Choosing moments to bound the energy of a C₁₄H₁₄ hydrocarbon with one hexagon in the Hubbard model

The molecule is C₁₄H₁₄, with the SMILES C=CC(=C)c1cccc(C(=C)C=C)c1. Its 14 carbons, numbered in that order, have one π orbital each, and the 14 bonds are 1–2–3–4, 5–6–…–11, 12–13, 3–5, 5–14, 9–14 and 10–12. The Hamiltonian is H = −t Σ hᵢⱼ + U Σ nᵢ↑nᵢ↓, where hᵢⱼ = Σσ (c†ᵢσ cⱼσ + h.c.) hops along a bond. Here t = 1 and U = 1.5, so energies are in units of t.

E₀ is the lowest energy of this finite lattice model with 14 π electrons. Which of 12 families of constraints raise a lower bound on it most cheaply?

Bounds are rounded outwards (lower ones down, upper ones up). Unless stated otherwise, gaps and percentages come from the printed numbers.

The Hückel levels are ±2.3073, ±1.9319, ±1.5356, ±1 (twice), ±0.5645 and ±0.5176, so 14 free electrons close a shell below a gap of 1.0352, at a total of −17.71. With the interaction, the best determinant found gives E₀ ≤ −12.4636, and a matrix-product state of bond dimension 200 gives E₀ ≤ −13.1188. Their difference, 0.6552, serves as the correlation energy.

A ground state makes the matrix ⟨A†B⟩ positive semidefinite for A, B in any list of operators, and has ⟨A†(Σnᵢ − 14)⟩ = 0, so the least ⟨H⟩ under these conditions is a lower bound. The first list has 1, cᵢσ, nᵢ, nᵢ↑nᵢ↓, cᵢ↑cᵢ↓, the spins Sᵢ and their adjoints. Averaging over spin rotations, particle–hole conjugation and the symmetry (1↔13, 2↔12, 3↔10, 4↔11, 5↔9, 6↔8) leaves 229 unknown moments, and the bound is −17.7137, which up to rounding is no better than dropping the interaction. No state has the optimal moments found. They make atom 3 empty, single and double with probabilities p₀ = 0.000, p₁ = 1.000 and p₂ = 0.000, for which Cauchy–Schwarz limits √(⟨h₂₃⟩² + ⟨h₃₄⟩² + ⟨h₃₅⟩²) to √(8p₁)(√p₀ + √p₂) = 0.00, yet they have √(0.827² + 1.659² + 0.741²) = 2.00.

At atom 3 the equations of motion are
  [c₃↑, H] = −c₂↑ − c₄↑ − c₅↑ + 1.5n₃↓c₃↑,
  [n₃↓c₃↑, H] = 1.5n₃↓c₃↑ − (n₃↓c₂↑ − S⁻₃c₂↓ + c†₂↓c₃↑c₃↓) − (n₃↓c₄↑ − S⁻₃c₄↓ + c†₄↓c₃↑c₃↓) − (n₃↓c₅↑ − S⁻₃c₅↓ + c†₅↓c₃↑c₃↓).
They suggest some of these 12 candidates, each taken together with adjoints, spin-rotated images and i ↔ j:
- Hubbard operators: nᵢ↓cᵢ↑ on the 14 atoms
- spin-flip hops: c†ᵢ↑cⱼ↓ on the 14 bonds
- singlet pairs: cᵢ↑cⱼ↓ − cᵢ↓cⱼ↑ on the 14 bonds
- spin-dressed electrons: Sᶻᵢcⱼ↑ + S⁻ᵢcⱼ↓ on the 14 bonds
- charge-dressed electrons: nᵢcⱼ↑ on the 14 bonds
- pair-dressed holes: c†ⱼ↓cᵢ↑cᵢ↓ on the 14 bonds
- exchange operators: Sᵢ·Sⱼ on the 14 bonds
- distant spin dressings: Sᶻᵢcₖ↑ + S⁻ᵢcₖ↓ on the 18 pairs i, k two bonds apart
- distant pair dressings: c†ₖ↓cᵢ↑cᵢ↓ on the 18 pairs i, k two bonds apart
- two-site density matrices: ρ ⪰ 0 on the 14 bonds
- three-site density matrices: ρ ⪰ 0 on the 18 connected triples
- stationarity conditions: ⟨[H, A†B]⟩ = 0, true of any eigenstate, for A and B of the form cᵢ↑ or nᵢ↓cᵢ↑

Each round tries every candidate left. The table gives the share of the remaining gap that it closes, and in brackets the moments that it adds. Of those that close at least 2% and a third of the round's largest share, the best per added moment is kept. A row ends when its family is kept. We stop after six rounds. Figures for sets whose bounds aren't printed use unrounded values.

candidate | round 1 | round 2 | round 3 | round 4 | round 5 | round 6
Hubbard operators | 93% (67) | 89% (60)
spin-flip hops | 11% (98) | 19% (98) | 0% (98) | 8% (98) | 0.3% (78) | 3% (78)
singlet pairs | 46% (49) | 23% (49) | 0% (49) | 0% (49) | 4% (39) | 6% (39)
spin-dressed electrons | 0% (174) | 53% (167) | 60% (251)
charge-dressed electrons | 62% (174) | 39% (167) | 26% (251) | 19% (397) | 15% (351) | 18% (523)
pair-dressed holes | 55% (159) | 27% (159) | 15% (243) | 17% (407) | 21% (351) | 24% (523)
exchange operators | 0% (133) | 0% (133) | 0% (133) | 0% (133) | 0% (105) | 0% (105)
distant spin dressings | 0% (254) | 11% (254) | 33% (362) | 46% (578) | 37% (560)
distant pair dressings | 0% (273) | 5% (273) | 8% (381) | 6% (593) | 10% (557) | 5% (881)
two-site density matrices | 39% (7)
three-site density matrices | 72% (341) | 55% (334) | 17% (316) | 22% (270)
stationarity conditions | 0% (86) | 0% (86) | 0% (64) | 1% (64) | 6% (54) | 6% (54)

round | added | moments | largest block | seconds for the kept set | E₀ ≥ | gap/correlation energy
1 | two-site density matrices | 236 | 9 | 0.3 | −15.9425 | 431%
2 | Hubbard operators | 296 | 16 | 0.3 | −13.4281 | 47%
3 | spin-dressed electrons | 547 | 30 | 0.6 | −13.2412 | 19%
4 | three-site density matrices | 817 | 30 | 2.1 | −13.2145 | 15%
5 | distant spin dressings | 1377 | 48 | 4.3 | −13.1788 | 9.2%
6 | pair-dressed holes | 1900 | 62 | 6.8 | −13.1645 | 7.0%

The spin-dressed electrons work together with the two-site density matrices: they raise the bound by under 0.001 in round 1, but by 1.490 in round 2. Once the Hubbard operators are in, the gain from three-site density matrices falls from 1.544 to 0.051. Leaving one family out of the final set multiplies its gap by 1.00 (two-site density matrices), 4.4 (Hubbard operators), 2.3 (spin-dressed electrons), 1.32 (three-site density matrices), 1.66 (distant spin dressings) and 1.31 (pair-dressed holes).

Here are some uncertified moments of the optima found, beside the symmetry-averaged trial state's. Spin correlations are left out where the energy needn't fix them yet.

moment | round 1 | round 2 | round 6 | trial state
⟨n₁↑n₁↓⟩ | 0.096 | 0.143 | 0.164 | 0.165
⟨n₂↑n₂↓⟩ | 0.096 | 0.172 | 0.183 | 0.184
⟨n₃↑n₃↓⟩ | 0.070 | 0.180 | 0.196 | 0.198
⟨n₄↑n₄↓⟩ | 0.070 | 0.128 | 0.160 | 0.165
⟨n₅↑n₅↓⟩ | 0.053 | 0.183 | 0.203 | 0.208
⟨h₁₂⟩ | 1.575 | 1.662 | 1.707 | 1.713
⟨h₂₃⟩ | 1.173 | 0.865 | 0.809 | 0.801
⟨h₃₄⟩ | 1.385 | 1.492 | 1.562 | 1.581
⟨h₃₅⟩ | 0.829 | 0.771 | 0.743 | 0.722
⟨h₅₆⟩ | 1.215 | 1.158 | 1.187 | 1.195
⟨S₁·S₂⟩ | – | – | −0.418 | −0.419
⟨S₂·S₃⟩ | – | – | −0.089 | −0.086
⟨S₃·S₄⟩ | – | – | −0.349 | −0.353
⟨S₃·S₅⟩ | – | – | −0.071 | −0.064

The mean occupations per one-electron orbital, each rounded on its own, are:

level | round 1 | round 2 | round 6 | trial state
−2.3073 | 1.992 | 1.987 | 1.980 | 1.980
−1.9319 | 1.978 | 1.982 | 1.975 | 1.974
−1.5356 | 1.982 | 1.972 | 1.967 | 1.967
−1.0000 | 1.994 | 1.936 | 1.953 | 1.957
−0.5645 | 1.972 | 1.833 | 1.906 | 1.917
−0.5176 | 1.974 | 1.810 | 1.900 | 1.918
0.5176 | 0.026 | 0.190 | 0.100 | 0.082
0.5645 | 0.028 | 0.167 | 0.094 | 0.083
1.0000 | 0.006 | 0.064 | 0.047 | 0.043
1.5356 | 0.018 | 0.029 | 0.033 | 0.033
1.9319 | 0.022 | 0.018 | 0.025 | 0.026
2.3073 | 0.008 | 0.013 | 0.020 | 0.020

With the multipliers checked in interval arithmetic, the families kept give −13.1645 ≤ E₀ ≤ −13.1188. For other values of U, here is the bracket with the first list and Hubbard operators, and the share of it that one more family closes.

U | 1 | 2 | 4 | 8 | 16
E₀ ≤ | −14.506 | −11.870 | −8.136 | −4.617 | −2.400
E₀ ≥ | −14.657 | −12.363 | −9.251 | −5.944 | −3.328
spin-flip hops | 0% | 0% | 0% | 0% | 0%
singlet pairs | 0% | 0% | 0% | 0% | 0%
spin-dressed electrons | 61% | 60% | 56% | 56% | 59%
charge-dressed electrons | 29% | 24% | 20% | 20% | 17%
pair-dressed holes | 14% | 11% | 8% | 5% | 2%
exchange operators | 0% | 0% | 0% | 0% | 0%
distant spin dressings | 34% | 32% | 27% | 20% | 11%
distant pair dressings | 9% | 6% | 2% | 1% | 0.1%
two-site density matrices | 0% | 0% | 0% | 0% | 0%
three-site density matrices | 14% | 18% | 23% | 32% | 41%
stationarity conditions | 0% | 0% | 0% | 0% | 0%